# Onsager's bound, improved by the squares of the random-phase approximation: 7 electrons in 6 orbitals of the radical [O]=[Ge][Cl] with its O–Ge bond stretched to 2.45 Å

The radical ClGeO (SMILES [O]=[Ge][Cl]), with its O–Ge bond stretched from 1.60 to 2.45 Å. It lies in the xy plane. We keep 7 electrons in 6 localized ROHF/def2-SVP orbitals of the doublet, and freeze the other 50. Filled in the mean field: 1 = σ(O–Ge), 2 = s(Ge), 3 = pz(O). Half filled: 4 = p(O). Empty: 5 = pz(Ge), 6 = σ*(O–Ge). The exchange integrals (pq|pq) listed below are rounded up, to keep the repulsion positive.

H = Σ h_pq E_pq + ½ Σ (pq|rs) (E_pq E_rs − δ_qr E_ps), where E_pq = a†_p↑ a_q↑ + a†_p↓ a_q↓. It is defined by these rounded integrals, in units of 5 millihartree, with h_pq = h_qp and (pq|rs) = (qp|rs) = (rs|pq). Any others are zero.
h11 = −677, h22 = −421, h33 = −679, h44 = −692, h55 = −352, h66 = −438, h12 = −25, h14 = −2, h16 = −118, h24 = −10, h26 = 48, h35 = 45, h46 = −5
(11|11) = 129, (11|22) = 50, (11|33) = 120, (11|44) = 123, (11|55) = 49, (11|66) = 77, (22|22) = 88, (22|33) = 40, (22|44) = 40, (22|55) = 72, (22|66) = 67, (33|33) = 148, (33|44) = 137, (33|55) = 42, (33|66) = 68, (44|44) = 157, (44|55) = 41, (44|66) = 69, (55|55) = 70, (55|66) = 60, (66|66) = 71
(12|12) = 3, (13|13) = 9, (14|14) = 9, (15|15) = 1, (16|16) = 23, (23|23) = 1, (24|24) = 1, (25|25) = 16, (26|26) = 12, (34|34) = 8, (35|35) = 4, (36|36) = 3, (45|45) = 1, (46|46) = 3, (56|56) = 4
(11|12) = 4, (11|16) = 32, (11|24) = 2, (11|26) = −12, (11|35) = −10, (11|46) = 1, (22|12) = −1, (22|14) = 1, (22|16) = −11, (22|24) = −1, (22|26) = 2, (22|35) = 4, (22|46) = −1, (33|12) = 2, (33|16) = 36, (33|24) = 2, (33|26) = −9, (33|35) = −16, (33|46) = 2, (44|12) = 2, (44|16) = 38, (44|24) = 3, (44|26) = −10, (44|35) = −15, (44|46) = 2, (55|12) = 1, (55|16) = −8, (55|24) = −1, (55|26) = −1, (55|35) = 3, (66|12) = 2, (66|16) = 3, (66|26) = −4, (66|35) = −2
(12|16) = −1, (12|26) = −5, (13|25) = 1, (13|36) = 3, (13|56) = −2, (14|46) = 4, (15|36) = −1, (15|56) = −1, (16|24) = 1, (16|26) = −1, (16|35) = −7, (16|46) = 1, (23|25) = 2, (24|26) = −1, (25|36) = −1, (25|45) = −1, (25|56) = −2, (34|45) = −1

Proved bounds are rounded outwards, the gaps between them come from the printed numbers, and a number after “at most” is rounded up. Means, estimates and other approximate numbers below are rounded one at a time, so a list of them can miss its exact total in the last digit, and one that shows as zero may just be small. The bounds and gains that are used to compare choices come from unrounded coefficients, so a proof with rounded ones can differ from them. Choices that are combined are tuned again together, so their gains do not simply add.

The aim is to bound the lowest energy E of 7 electrons from below, by writing H as nonnegative operators plus a one-electron operator. Write E12 for E_pq with p = 1 and q = 2, n1 = E11, T12 = E12 + E21 and |A|² = A†A.

## The repulsion as a sum of squares

Measure the densities from their mean-field values: δn1 = n1 − 2, δn2 = n2 − 2, δn3 = n3 − 2, δn4 = n4 − 1, δn5 = n5 and δn6 = n6. Let X_pq be δn_p for p = q and T_pq for p < q, and W = ½ Σ (pq|rs) X_pq X_rs, summed over p ≤ q and r ≤ s. Then H − W = Σ h_pq E_pq + J − S. Here J is the mean field's Hartree potential less its Hartree energy, and S = ½ Σ (pr|rq) E_pq is the self-interaction:
J = −2248.5 + 721 n1 + 396 n2 + 753 n3 + 757 n4 + 367 n5 + 493 n6 + 12 T12 + 2 T14 + 152 T16 + 9 T24 − 48 T26 − 59 T35 + 6 T46
S = 87 n1 + 60.5 n2 + 86.5 n3 + 89.5 n4 + 48 n5 + 58 n6 + T12 + 0.5 T14 + 18 T16 + 0.5 T24 − 2.5 T26 − 6 T35 + 0.5 T46

Completing the square in each X in turn (a Cholesky factorization) writes W as a sum of squares of Hermitian operators, whose weights are all positive: δn1 65, δn2 34, δn3 18, δn4 13, δn5 5.2, δn6 2.3, T12 1.2, T13 4.5, T14 4.4, T15 0.50, T16 1.3, T23 0.50, T24 0.41, T25 5.9, T26 1.2, T34 4.0, T35 0.28, T36 0.43, T45 0.39, T46 0.31, T56 0.95. Dropping W, as Onsager did, leaves
H ≥ −2248.5 − 43 n1 − 85.5 n2 − 12.5 n3 − 24.5 n4 − 33 n5 − 3 n6 − 14 T12 − 0.5 T14 + 16 T16 − 1.5 T24 + 2.5 T26 − 8 T35 + 0.5 T46
A one-electron operator is least when the lowest eigenvectors of its matrix are filled with two electrons each. Its eigenvalues, rounded down, are −90.33, −43.89, −35.76, −24.47, −9.75 and 2.67, so E ≥ −2248.5 − 2·90.33 − 2·43.89 − 2·35.76 − 24.47 = −2612.93. Here and below, weights and slacks are shown rounded, but the weights' signs and the bounds on the eigenvalues were checked in exact arithmetic.

## A trial state

H is small enough to diagonalize numerically, so we use the ground state and its energy to choose a short trial state, allowing up to seven configurations and 26 determinants in all. For an upper bound, mix these configurations, where |↑22↑0↓⟩ means a†_1↑ a†_2↑ a†_2↓ a†_3↑ a†_3↓ a†_4↑ a†_6↓ acting on the vacuum, and so on:
φ1 = |222↑00⟩
φ2 = |022↑02⟩
φ3 = |202↑20⟩
φ4 = |↑22↑0↓⟩ − |↑22↓0↑⟩
φ5 = |↑2↑↑↓↓⟩ − |↑2↓↑↑↓⟩ − |↓2↑↑↓↑⟩ + |↓2↓↑↑↑⟩
φ6 = |202↑02⟩
φ7 = |↑↓2↑02⟩ − |↓↑2↑02⟩
The determinant |222↑00⟩ has the energy −2·677 − 2·421 − 2·679 − 692 + 129 + 88 + 148 + 4·50 + 4·120 + 2·123 + 4·40 + 2·40 + 2·137 − 2·3 − 2·9 − 9 − 2·1 − 1 − 8 = −2485. By the Slater–Condon rules, the lower triangle of ⟨φi|H + 2485|φj⟩ is
φ1: 0
φ2: 23, 172
φ3: 16, 0, 124
φ4: −8, 33, 0, 112
φ5: −26, −24, 0, −17, 768
φ6: 12, 3, 4, −5, 0, 181
φ7: 2, −30, 0, 8, 0, −20, 242
Take ψ = 100 φ1 − 15 φ2 − 12 φ3 + 10 φ4 + 3 φ5 − 6 φ6 − 3 φ7. Then ⟨ψ|H + 2485|ψ⟩ = −82182 and ⟨ψ|ψ⟩ = 10659, so E ≤ −2485 − 82182/10659 ≤ −2492.71.

## Where the slack is

Dropping W treats every X as if it could stay at zero. But in |222↑00⟩ a transition density T_ia, from an orbital i to an emptier orbital a, has ⟨T_ia²⟩ = n_i − n_a, so the loss should be near ½ Σ (n_i − n_a)(ia|ia) = 0.5·9 + 1 + 23 + 0.5·1 + 16 + 12 + 0.5·8 + 4 + 3 + 0.5·1 + 0.5·3 = 70. The bounds are in fact about 120.22 apart, of which ⟨W⟩ in ψ is 60.41, and 59.81 is the one-electron operator's mean in ψ above its minimum.

## Squares that nearly vanish on the ground state

The de-excitation E_ia gives zero on the mean-field state, so a square built around it wastes little. With a little T_ia added, w E_ia + c T_ia = (w + c) E_ia + c E_ai has the form of an annihilation operator of the random-phase approximation. For any C = Σ c_pq X_pq and w > 0,
|w E_ia + C|²/w = w E_ai E_ia + ½ (T_ia C + C T_ia) + C²/w + ½ [E_ai − E_ia, C].
The two middle terms come out of W. The commutator is a one-electron operator, by [E_pq, E_rs] = δ_qr E_ps − δ_ps E_rq. The first term has to be paid for by the gap between the two orbitals' levels, which are the coefficients of n_i and n_a in the bound on H above. The operator E_ai E_ia is at most 2, and vanishes if a is empty or i is full, so for any split w = u + v with u, v ≥ 0,
2u (2 − n_i) + 2v n_a − w E_ai E_ia ≥ 0.
Subtracting this from H raises level i by 2u and lowers level a by 2v. For an estimate take C = c T_ia alone. It uses up the term ½ K T_ia² of W, where K = (ia|ia), when c + c²/w = K/2, and its commutator c (n_a − n_i) then gains c for each electron that i has more than a. The levels meet when 2w + 2c reaches their gap Δ, which gives c = KΔ/(2K + 2Δ).

| excitation i → a | K | Δ | c | w | estimated gain |
| --- | --- | --- | --- | --- | --- |
| 1 → 4 | 9 | 18.5 | 3.03 | 6.2 | 3.0 |
| 1 → 5 | 1 | 10 | 0.455 | 4.5 | 0.9 |
| 1 → 6 | 23 | 40 | 7.3 | 12.7 | 14.6 |
| 2 → 4 | 1 | 61 | 0.5 | 30.0 | 0.5 |
| 2 → 5 | 16 | 52.5 | 6.13 | 20.1 | 12.3 |
| 2 → 6 | 12 | 82.5 | 5.24 | 36.0 | 10.5 |
| 3 → 4 | 8 | −12 | none | none | none |
| 3 → 5 | 4 | −20.5 | none | none | none |
| 3 → 6 | 3 | 9.5 | 1.14 | 3.6 | 2.3 |
| 4 → 5 | 1 | −8.5 | none | none | none |
| 4 → 6 | 3 | 21.5 | 1.32 | 9.4 | 1.3 |

Excitations that share an orbital have to share its distance from the Fermi level, so begin with the best set that share none, leaving out any that gains under a tenth as much as the largest. That is 1 → 6 and 2 → 5, for an estimated gain of 26.9. Once T_ia² is used up, W can stay positive only if its other terms with T_ia go too. So each further X_pq enters C with about (ia|pq)/(1 + 2c/w), less whatever any other squares already take of that coupling. Since all the levels have to fit around one Fermi level, we take w and its split into u and v from a numerical optimization of every coefficient, and then tune them to suit this rule for C.

For 1 → 6 take u = 6.1 and v = 0.1:
24.4 − 12.2 n1 + 0.2 n6 − 6.2 E61E16 ≥ 0
|6.2 E16 + C16|²/6.2 ≥ 0, with C16 = 5.87 T16 + 11 δn1 − 3.8 δn2 + 12.4 δn3 + 13.1 δn4 − 2.8 δn5 + δn6 − 0.3 T12 + 0.3 T24 − 0.3 T26 − 2.4 T35 + 0.3 T46
½ [E61 − E16, C16] = −5.87 n1 + 5.87 n6 + 0.15 T12 − 0.15 T14 + 5 T16 − 0.15 T26

For 2 → 5 take u = 3.2 and v = 0:
12.8 − 6.4 n2 − 3.2 E52E25 ≥ 0
|3.2 E25 + C25|²/3.2 ≥ 0, with C25 = 3.7 T25 + 0.3 T13 + 0.6 T23 − 0.3 T36 − 0.3 T45 − 0.6 T56
½ [E52 − E25, C25] = −3.7 n2 + 3.7 n5 + 0.15 T24 + 0.3 T26 + 0.3 T35

Subtract all these nonnegative operators from H. An exact Cholesky factorization confirms that what remains of W is still a sum of squares. Its terms in the T_ia² are roughly
4.5 T14² + 0.50 T15² + 0.072 T16² + 0.49 T24² + 0.022 T25² + 6.0 T26² + 4.0 T34² + 1.1 T35² + 1.5 T36² + 0.47 T45² + 1.5 T46²
Dropping it leaves
H ≥ −2285.7 − 24.93 n1 − 75.4 n2 − 12.5 n3 − 24.5 n4 − 36.7 n5 − 9.07 n6 − 14.15 T12 − 0.35 T14 + 11 T16 − 1.65 T24 + 2.35 T26 − 8.3 T35 + 0.5 T46
Its eigenvalues, rounded down, are −79.53, −39.28, −26.79, −24.45, −9.93 and −3.15, so E ≥ −2285.7 − 2·79.53 − 2·39.28 − 2·26.79 − 24.45 = −2601.35.

The lower bound is at most 108.64 below the upper bound. Evaluating each nonnegative part in ψ shows where that slack lies.

| part | slack |
| --- | --- |
| the bound on E61E16 | 0.45 |
| the square for 1 → 6 | 8.76 |
| the bound on E52E25 | 0.14 |
| the square for 2 → 5 | 5.31 |
| what remains of W | 27.93 |
| the one-electron part | 66.05 |

## What to add next

- A square for another excitation takes its exchange integral out of W, but competes for the same gaps.
- The bound on E_ai E_ia is loose when both electrons have moved from i to a. Squares of pair operators can put that slack to use. A plain square leaves a loss of K − 2c = K²/(K + Δ), which is roughly twice the pair's true correlation energy, so they should win back about half of that.
- Any sum q of the δn is an integer, so q(q + 1) ≥ 0 and q(q − 1) ≥ 0. Subtracting a multiple of the first spends some of W to lower those orbitals' levels, and of the second to raise them, which can leave more room for u and v.
- A leftover term in T_ia lets the one-electron part mix i and a without paying any repulsion. Centring the squares on another density adds that density's potential, which can cancel the term.

With every coefficient optimized numerically, the inequalities used so far would give about −2600.13. The table has a selection of candidates. Of the other excitations, we try only the five with the largest estimated gains. The last column is how much each candidate would add to that, optimized in the same way (computed, not proved).

| candidate | evidence | gain |
| --- | --- | --- |
| a square for 1 → 4 | what remains of W's T14² term is 4.5 in ψ, and level 4 is now 0.4 above level 1 | 0.10 |
| a square for 1 → 5 | what remains of W's T15² term is 1.0 in ψ, and level 5 is now 11.8 below level 1 | 0.56 |
| a square for 2 → 6 | what remains of W's T26² term is 10.1 in ψ, and level 6 is now 66.3 above level 2 | 3.45 |
| a square for 3 → 6 | what remains of W's T36² term is 2.8 in ψ, and level 6 is now 3.4 above level 3 | 0.70 |
| a square for 4 → 6 | what remains of W's T46² term is 1.6 in ψ, and level 6 is now 15.4 above level 4 | 1.10 |
| pair squares for 1 → 6 | ½ K²/(K + Δ) ≈ 4.20 | 5.05 |
| pair squares for 2 → 5 | ½ K²/(K + Δ) ≈ 1.87 | 0.11 |
| an upward shift of levels 2 and 5 | now at −75.4 and −36.7 | 5.32 |
| a downward shift of level 3 | now at −12.5 | 11.37 |
| a downward shift of level 4 | now at −24.5 | 0.00 |
| an upward shift of level 4 | now at −24.5 | 0.00 |
| new centres | T16 has the coefficient 11.0, and level 6 is now 15.9 above level 1 | 61.95 |

Go through the best candidates in order of gain, keeping each that still adds enough to those already kept, up to three now and two more in a second and last round. What counts as enough is set afresh in each round, from its best gain and the distance to the upper bound. Take new centres, for a bound of about −2538.18.

After that the others would add: a square for 1 → 4, 0.43; a square for 1 → 5, 0.68; a square for 2 → 6, 4.84; a square for 3 → 6, 1.11; a square for 4 → 6, 0.63; pair squares for 1 → 6, 1.71; pair squares for 2 → 5, 1.39; an upward shift of levels 2 and 5, 0.20; a downward shift of level 3, 1.27; a downward shift of level 4, 0.00; an upward shift of level 4, 1.55.

Take a square for 2 → 6 as well, for a bound of about −2533.34.

## The improved proof

Start again from Onsager's form of H, with new weights and with operators D in place of the C. The weights are found as before, and the D follow the same rule as the C. With that rule and the rounding, the proof can fall short of the optimized bound.

For 1 → 6 take u = 0 and v = 9.4:
18.8 n6 − 9.4 E61E16 ≥ 0
|9.4 E16 + D16|²/9.4 ≥ 0, with D16 = 6.7 T16 + 13.1 δn1 − 4.5 δn2 + 14.8 δn3 + 15.6 δn4 − 3.3 δn5 + 1.2 δn6 − 0.5 T12 + 0.4 T24 − 0.27 T26 − 2.9 T35 + 0.4 T46
½ [E61 − E16, D16] = −6.7 n1 + 6.7 n6 + 0.135 T12 − 0.2 T14 + 5.95 T16 − 0.25 T26

For 2 → 5 take u = 6.3 and v = 0:
25.2 − 12.6 n2 − 6.3 E52E25 ≥ 0
|6.3 E25 + D25|²/6.3 ≥ 0, with D25 = 4.61 T25 + 0.4 T13 + 0.8 T23 − 0.4 T36 − 0.4 T45 − 0.8 T56
½ [E52 − E25, D25] = −4.61 n2 + 4.61 n5 + 0.2 T24 + 0.4 T26 + 0.4 T35

For 2 → 6 take u = 2.3 and v = 2.8:
9.2 − 4.6 n2 + 5.6 n6 − 5.1 E62E26 ≥ 0
|5.1 E26 + D26|²/5.1 ≥ 0, with D26 = 3.53 T26 − 4.7 δn1 + 0.7 δn2 − 3.4 δn3 − 3.8 δn4 − 0.5 δn5 − 1.6 δn6 − 2.1 T12 − 0.15 T16 − 0.4 T24 − 0.1 T35
½ [E62 − E26, D26] = −3.53 n2 + 3.53 n6 + 0.075 T12 − 1.05 T16 + 1.15 T26 − 0.2 T46

To recentre, replace each X by X − x in the D and in what remains of W, and each E_ia in its square by E_ia − x_ia/2. These squares stay nonnegative, and the commutators don't change. The x are tuned numerically along with the weights, and x_ia tends to have the opposite sign to the leftover coefficient of T_ia:
−0.2 for δn1, −0.16 for δn2, −0.32 for δn3, 0.34 for δn4, 0.18 for δn5, 0.18 for δn6, 0.4 for T12, −0.02 for T14, 0.02 for T16, 0.22 for T24, 1.08 for T35, −0.18 for T46
The old squares minus the new ones is linear in the X, and joins the one-electron part. It is Σ (pq|rs) x_pq (X_rs − ½ x_rs) + ½ Σ w x_ia (T_ia − ½ x_ia). That comes to
84.95266 − 16 n1 + 5.38 n2 − 27.06 n3 − 16 n4 + 5.84 n5 − 2.14 n6 + 1.12 T12 − 1.06 T14 − 11.506 T16 + 0.2 T24 − 1.58 T26 + 5.74 T35 − 0.6 T46

Subtract all these nonnegative operators from H. An exact Cholesky factorization confirms that what remains of W is still a sum of squares. Its terms in the T_ia² are roughly
4.5 T14² + 0.50 T15² + 0.020 T16² + 0.45 T24² + 0.017 T25² + 0.019 T26² + 4.0 T34² + 1.1 T35² + 1.5 T36² + 0.47 T45² + 1.5 T46²
Dropping it leaves
H ≥ −2197.94734 − 52.3 n1 − 54.78 n2 − 39.56 n3 − 40.5 n4 − 31.77 n5 − 39.77 n6 − 13.09 T12 − 1.36 T14 − 0.406 T16 − 1.5 T24 − 0.38 T26 − 2.66 T35 + 0.1 T46
Its eigenvalues, rounded down, are −66.86, −40.41, −40.39, −40.37, −39.73 and −30.95, so E ≥ −2197.94734 − 2·66.86 − 2·40.41 − 2·40.39 − 40.37 = −2533.63734.

The lower bound is at most 40.93 below the upper bound. Evaluating each nonnegative part in ψ shows where that slack lies.

| part | slack |
| --- | --- |
| the bound on E61E16 | 0.84 |
| the square for 1 → 6 | 6.96 |
| the bound on E52E25 | 0.28 |
| the square for 2 → 5 | 3.63 |
| the bound on E62E26 | 0.54 |
| the square for 2 → 6 | 3.71 |
| what remains of W | 21.68 |
| the one-electron part | 3.30 |
| rounding of the total and of the rows above | −0.01 |

## Result

So, rounding outwards, −2533.64 ≤ E ≤ −2492.71 is proved for this Hamiltonian. The window is 40.93 wide (about 205 millihartree), against the 7.71 by which the upper bound lies below the mean-field determinant. Diagonalizing in floating point gives E ≈ −2493.81, which isn't part of the proof.